Ground-state bootstrap of three planar rotors with cosine coupling

The angles φⱼ have period 2π, and nⱼ = −i ∂/∂φⱼ has no cut-off. H = n₁² + 0.5n₂² + 0.5n₃² + V, with
  V = 2 cos(φ₁ − φ₂) + 2 cos(φ₂ + φ₃) − 2 cos 3φ₂ + 2 cos 3φ₃.
Bound the ground energy E₀ on both sides.

Bounds are rounded outwards (lower ones down, upper ones up). Gaps and growth factors come from the printed numbers.

The ground state is invariant under (φ₁, φ₂, φ₃) → (−φ₁, −φ₂, −φ₃). For an angle θ, write i[H, θ] = 2κm with [θ, m] = i, and V′ = i[m, V]. The stationarity of m sin tθ is the recursion 2κt⟨m cos tθ m⟩ = ⟨V′ sin tθ⟩ − ½κt³⟨cos tθ⟩. For instance, at t = 1:
  θ = φ₁ − φ₂: κ = 1.5, m = (2n₁ − n₂)/3, V′ = (−6 sin(φ₁ − φ₂) + 2 sin(φ₂ + φ₃) − 6 sin 3φ₂)/3
    ⟨m cos θ m⟩ = (−12 − 4⟨cos(φ₁ + φ₃)⟩ − 9⟨cos(φ₁ − φ₂)⟩ + 12⟨cos(φ₁ + 2φ₂)⟩ + 12⟨cos(2φ₁ − 2φ₂)⟩ + 4⟨cos(φ₁ − 2φ₂ − φ₃)⟩ − 12⟨cos(φ₁ − 4φ₂)⟩)/36
  θ = 3φ₂: κ = 4.5, m = (1/3)n₂, V′ = (2 sin(φ₁ − φ₂) − 2 sin(φ₂ + φ₃) + 6 sin 3φ₂)/3
    ⟨m cos θ m⟩ = (12 − 4⟨cos(φ₁ + 2φ₂)⟩ − 27⟨cos 3φ₂⟩ − 4⟨cos(2φ₂ − φ₃)⟩ + 4⟨cos(φ₁ − 4φ₂)⟩ + 4⟨cos(4φ₂ + φ₃)⟩ − 12⟨cos 6φ₂⟩)/108
  θ = φ₂ + φ₃: κ = 1, m = 0.5n₂ + 0.5n₃, V′ = sin(φ₁ − φ₂) − 2 sin(φ₂ + φ₃) + 3 sin 3φ₂ − 3 sin 3φ₃
    ⟨m cos θ m⟩ = −0.5 − 0.25⟨cos(φ₁ + φ₃)⟩ − 0.25⟨cos(φ₂ + φ₃)⟩ + 0.75⟨cos(2φ₂ − φ₃)⟩ − 0.75⟨cos(φ₂ − 2φ₃)⟩ + 0.25⟨cos(φ₁ − 2φ₂ − φ₃)⟩ + 0.5⟨cos(2φ₂ + 2φ₃)⟩ − 0.75⟨cos(4φ₂ + φ₃)⟩ + 0.75⟨cos(φ₂ + 4φ₃)⟩

For a real periodic F, H is the local energy ε = (H exp F)/exp F plus a positive form in the operators ∂ⱼ − ∂ⱼF. Take
  F = −0.6 cos(φ₁ − φ₂) − 0.3 cos(φ₂ + φ₃) + 0.3 cos 3φ₂ − 0.4 cos 3φ₃
  ∂₁F = 0.6 sin(φ₁ − φ₂)
  ∂₂F = −0.6 sin(φ₁ − φ₂) + 0.3 sin(φ₂ + φ₃) − 0.9 sin 3φ₂
  ∂₃F = 0.3 sin(φ₂ + φ₃) + 1.2 sin 3φ₃
  ε = −0.8775 − 0.09 cos(φ₁ + φ₃) + 1.1 cos(φ₁ − φ₂) + 1.7 cos(φ₂ + φ₃) + 0.27 cos(φ₁ + 2φ₂) − 0.65 cos 3φ₂ + 0.135 cos(2φ₂ − φ₃) − 0.18 cos(φ₂ − 2φ₃) + 0.2 cos 3φ₃ + 0.27 cos(2φ₁ − 2φ₂) + 0.09 cos(φ₁ − 2φ₂ − φ₃) + 0.045 cos(2φ₂ + 2φ₃) − 0.27 cos(φ₁ − 4φ₂) − 0.135 cos(4φ₂ + φ₃) + 0.18 cos(φ₂ + 4φ₃) + 0.2025 cos 6φ₂ + 0.36 cos 6φ₃
A sum of squares proves ε ≥ −4.5, so E₀ ≥ −4.5. With more harmonics,
  F = −0.67 cos(φ₁ − φ₂) − 0.31 cos(φ₂ + φ₃) + 0.37 cos 3φ₂ − 0.42 cos 3φ₃ + 0.05 cos(φ₁ − 4φ₂) − 0.02 cos 6φ₃
  ε = −1.1045 − 0.10385 cos(φ₁ + φ₃) + 0.884 cos(φ₁ − φ₂) + 1.69 cos(φ₂ + φ₃) + 0.37185 cos(φ₁ + 2φ₂) − 0.2345 cos 3φ₂ + 0.17205 cos(2φ₂ − φ₃) − 0.1953 cos(φ₂ − 2φ₃) + 0.0344 cos 3φ₃ + 0.336675 cos(2φ₁ − 2φ₂) + 0.10385 cos(φ₁ − 2φ₂ − φ₃) + 0.04805 cos(2φ₂ + 2φ₃) + 0.031 cos(φ₁ − 3φ₂ + φ₃) + 0.07815 cos(φ₁ − 4φ₂) − 0.17205 cos(4φ₂ + φ₃) + 0.1953 cos(φ₂ + 4φ₃) + 0.308025 cos 6φ₂ − 0.0186 cos(φ₂ − 5φ₃) + 0.0369 cos 6φ₃ − 0.1005 cos(2φ₁ − 5φ₂) − 0.031 cos(φ₁ − 5φ₂ − φ₃) + 0.111 cos(φ₁ − 7φ₂) + 0.0186 cos(φ₂ + 7φ₃) + 0.0756 cos 9φ₃ + 0.01125 cos(2φ₁ − 8φ₂) + 0.0036 cos 12φ₃
Now ε ≥ −3.95, so E₀ ≥ −3.95.

At level L, an operator O combines products of up to L of V's exponentials, and of up to L − 1 with one nⱼ. Every state has ⟨O†O⟩ ≥ 0, and the ground state is stationary and has ⟨O†[H, O]⟩ ≥ 0 too. The least and greatest ⟨H⟩ that they allow bound E₀, by exactly checked semidefinite duals. The gap is from the lower bound to the best trial energy, relative to the energy gained from V, −E₀ ≈ 3.17.

L | operators | lower, from ⟨O†O⟩ alone | lower | upper | gap | seconds
1 | 12 | −4.00 | −3.71 | none | 0.17 | 0.1
2 | 68 | −3.206 | −3.183 | 0.36 | 0.0057 | 13

Trial states give E₀ ≤ −3.093 (a product state) and E₀ ≤ −3.165 (all |nⱼ| ≤ 13). With constraints left out at level 2:

restriction | lower | distance from the best trial energy grows by
no exponential multiplies an nⱼ | −3.27 | ×5.8
⟨O†[H, O]⟩ ≥ 0 only at level 1, stationarity kept | −3.202 | ×2.1
no product of two exponentials | −3.28 | ×6.4

The constraints bound other means too. The last two columns are uncertified.

mean of | certified at level 2, with ⟨H⟩ ≤ the trial energy | an optimum of ⟨O†O⟩ ≥ 0 at level 1 | product state
cos(φ₁ − φ₂) | [−0.723, −0.679] | −0.72 | −0.68
cos(φ₂ + φ₃) | [−0.864, −0.825] | −0.84 | −0.85
cos 3φ₂ | [0.474, 0.523] | 0.57 | 0.53
cos 3φ₃ | [−0.509, −0.460] | −0.56 | −0.50

Second-order perturbation theory gives −4.22, which is provably too low. The harmonic approximation min V + ½Σω, with min V ≈ −8 and ω ≈ 1.89, 4.35, 4.85, gives −2.455, which is provably too high.